The mean radius and inner probability of a valence electron in Hellmann's pseudopotential, for l = 0

One particle moves in the 3D continuum with H = −½∇² + V, where V = −1/r + exp(−r)/(2r). Its lowest state with angular momentum l = 0 is ψ, with energy E₀. Enclose the mean radius ⟨r⟩ and the inner probability P that r < 3, using trial functions that are exp(−κr) times a polynomial of n terms. Bounds are rounded outwards. Widths are taken from the printed bounds; other table entries, intermediate steps and diagnostics use unrounded values.

The bound τ is rounded up, except where it multiplies another number. The table's energies E are rounded up too.

The core term is positive, so V ≥ −1/r, and the second l = 0 level is at least that Coulomb problem's, β = −1/8.

Take the radial trial function φ = (1 + r/2)g, with g = exp(−r). Averages over the density g²r² are [rᵏ exp(−μr)] = 4(k + 2)!/(2 + μ)^(k + 3). Hφ = hg, with h = −1/(2r) − r/4 + (1/(2r) + 1/4) exp(−r). The squared norm is 1 + 3/2 + 3/4 = 13/4, while [(1 + r/2)h] = −1/2 − 1/4 − 3/8 − 3/8 + 2/9 + 4/27 + 1/27 = −59/54 ≈ −1.09259 and [h²] = 425/1152 ≈ 0.368924. So E ≈ −0.33618, which before rounding leaves the variance σ² ≈ 0.00049639. By Temple and Eckart, φ's angle to ψ has tan θ ≤ τ = σ/(β − E) = 0.022280/0.21118 ≈ 0.10551.

A small angle alone does not bound an unbounded A. But expanding ⟨ψ|A|φ⟩ about either state shows that their means differ by at most τ(Δ + Δ_ψ), where Δ and Δ_ψ are the standard deviations of A in φ and ψ. For A = r, φ has ⟨A⟩ = 51/26 ≈ 1.962 and ⟨A²⟩ = 129/26, so Δ = 1.055. The gap limits ψ's spread: Aψ's excited part has the energy ½⟨A′²⟩, so Δ_ψ² ≤ ⟨A′²⟩/(2(β − E)) ≤ 1.539². So ⟨A⟩ ≤ 1.962 + 0.1055×(1.055 + 1.539) ≈ 2.236. From below, A ≥ 0 is enough (Weinhold): ⟨A⟩ ≥ ⟨ψ|A|φ⟩²/1.962 ≥ (1.962 − 0.1055×1.055)²/(1.962(1 + τ²)) ≈ 1.725.

In φ, P = 1 − (811/13) exp(−6) ≈ 0.8454 = sin²(1.167). A projector's angle changes by at most θ ≤ 0.1052, so P lies in [0.762, 0.914].

Each row takes the round κ with the least τ, in a range set by a numerical estimate of ⟨r⟩, with round coefficients up to n = 2 and Ritz vectors beyond, all evaluated in exact rationals. The times leave out the search:
n | κ | ms | E | σ | τ | ⟨r⟩ in φ | in ψ | P in φ | in ψ
1 | 3/5 | 0.6 | −0.330743 | 0.0537 | 0.262 | 2.500 | [1.68, 3.29] | 0.6973 | [0.447, 0.897]
2 | 1 | 0.7 | −0.336182 | 0.0223 | 0.106 | 1.962 | [1.72, 2.24] | 0.8454 | [0.762, 0.914]
3 | 1 | 2 | −0.337376 | 0.0120 | 0.0566 | 2.089 | [1.95, 2.25] | 0.8099 | [0.763, 0.853]
4 | 1 | 3 | −0.337407 | 0.00281 | 0.0133 | 2.097 | [2.066, 2.133] | 0.8076 | [0.797, 0.818]
6 | 3/4 | 5 | −0.337407 | 0.000409 | 0.00193 | 2.0971 | [2.0927, 2.1024] | 0.8078 | [0.8062, 0.8093]
8 | 6/5 | 8 | −0.337407 | 8.34×10⁻⁵ | 0.000393 | 2.0971 | [2.0962, 2.0983] | 0.80774 | [0.80743, 0.80806]
12 | 5/4 | 18 | −0.337407 | 1.94×10⁻⁷ | 9.14×10⁻⁷ | 2.0971477 | [2.0971456, 2.0971502] | 0.8077423 | [0.8077415, 0.8077431]

The last intervals are 0.00022% and 0.00020% of their middles wide. Finite differences (uncertified) give ⟨r⟩ = 2.097 and P = 0.8077, and the rest of the spectrum from −0.104, so β keeps 91% of the gap. The worked φ's true tan θ is 0.063, against 0.11. For ⟨r⟩, the true Δ_ψ is 1.15, against the last row's bound of 1.54.